A particle in an octomino

A · · ·
B C D E
F · · ·
G H · ·

A to H are unit squares. Bound the lowest eigenvalue λ of the continuum −∇² in the lettered region, with ψ = 0 on its walls. Then bound the probabilities of some well-occupied squares.

Bounds, including those on probabilities, are rounded outwards (lower ones down, upper ones up). Gaps and the probabilities' ranges come from the printed bounds.

Enlarging the region lowers λ, so the enclosing 4×4 box gives λ ≥ π²(1/16 + 1/16) ≥ 1.233. Rounding it into a disc of the same area 8 also lowers it (Faber–Krahn), so λ ≥ 2.4048²π/8 ≥ 2.271. Along a wall-to-wall chord of length ℓ, the kinetic energy is at least π²/ℓ² per unit probability. Summed over the axis-parallel chords through a point, 1/ℓ² is 1/16 + 1/16 = 1/8 in B; 1/16 + 1/4 = 5/16 in G; 1/16 + 1 = 17/16 in A, C, D, E and F; 1/4 + 1 = 5/4 in H. So λ ≥ π²/8 ≥ 1.233.

The inscribed 1×4 rectangle ABFG gives λ ≤ 17π²/16 ≤ 10.49. A better trial state mixes the normalized ground states of three rectangles, each extended by zero: u₁ on ABFG (1×4, level 10.49), u₂ on BCDE (4×1, level 10.49) and u₃ on GH (2×1, level 12.34). Where they overlap, (∫uᵢuⱼ, ∫∇uᵢ·∇uⱼ) is (0.139, 0.172) for u₁u₂; (0.144, 0.445) for u₁u₃. These are rounded to the safe side, and ψ = 10u₁ + 9u₂ + 3u₃ has ∫ψ² ≥ 223.66 and ∫|∇ψ|² ≤ 2067.41, so λ ≤ 9.244.

Hersch's method gives each shared edge its own number p, and adds p∫ψ² over that edge to the energy on one side and −p∫ψ² on the other, which changes nothing in total. Each square then separates into intervals with these Robin coefficients at their ends (∞ at walls), and λ is at least the lowest square's level. The table gives each interval's two coefficients and its ground state, with rounded constants and coordinates measured within the square, and adds up the exact levels, each rounded down.

square | x ends: ground state | y ends: ground state | level ≥
A | (∞, ∞): sin(πx) | (−1.7, ∞): sinh(1.55(1−y)) | 9.86 − 2.42 = 7.44
B | (∞, 1.6): sin(2.20x) | (1.4, 1.7): cos(1.56y − 0.73) | 4.83 + 2.43 = 7.26
C | (−1.6, 1.6): exp(−1.6x) | (∞, ∞): sin(πy) | −2.56 + 9.86 = 7.30
D | (−1.6, 1.7): sinh(1.60(1−x) + 1.7) | (∞, ∞): sin(πy) | −2.55 + 9.86 = 7.31
E | (−1.7, ∞): sinh(1.55(1−x)) | (∞, ∞): sin(πy) | −2.42 + 9.86 = 7.44
F | (∞, ∞): sin(πx) | (0, −1.4): cosh(1.54y) | 9.86 − 2.36 = 7.50
G | (∞, 1.7): sin(2.22x) | (∞, 0): sin(πy/2) | 4.94 + 2.46 = 7.40
H | (−1.7, ∞): sinh(1.55(1−x)) | (∞, ∞): sin(πy) | −2.42 + 9.86 = 7.44

Hence λ ≥ 7.26, set by B. Subdividing tightens this. Each row below uses the optimal p on its grid for the lower bound, and Rayleigh–Ritz with piecewise biquadratic functions for the upper one. Graded parts grow as 1:3:5:… from both ends.

parts per side | numbers p | functions | lower | upper | gap/upper | time
1 | 7 | 15 | 7.33 | 8.22 | 11% | 9 ms
2 equal | 46 | 93 | 7.44 | 8.09 | 8.0% | 10 ms
4 equal | 220 | 441 | 7.69 | 8.01 | 4.0% | 30 ms
8 equal | 952 | 1905 | 7.83 | 7.99 | 2.0% | 0.2 s
8 graded | 952 | 1905 | 7.904 | 7.970 | 0.83% | 80 ms
16 graded | 3952 | 7905 | 7.947 | 7.967 | 0.25% | 0.4 s

The certificate's 7.26 closes 88% of the gap between Faber–Krahn's 2.271 and the upper bound 7.967.

Add a potential ±v where the ground state has probability P. As a trial state it gives λ(±v) ≤ λ ± vP, so with λ ≤ 7.967, Hersch's lower bounds on λ(+v) and λ(−v) confine P.

place | v | λ(+v) ≥ | λ(−v) ≥ | proved range of P | best trial state
B | 1 | 8.488 | 7.316 | 52.1% to 65.1% | 59.1%
C | 1 | 8.086 | 7.745 | 11.9% to 22.2% | 16.8%
F | 1 | 8.045 | 7.787 | 7.8% to 18.0% | 12.7%
A | 2 | 8.060 | 7.744 | 4.6% to 11.2% | 7.5%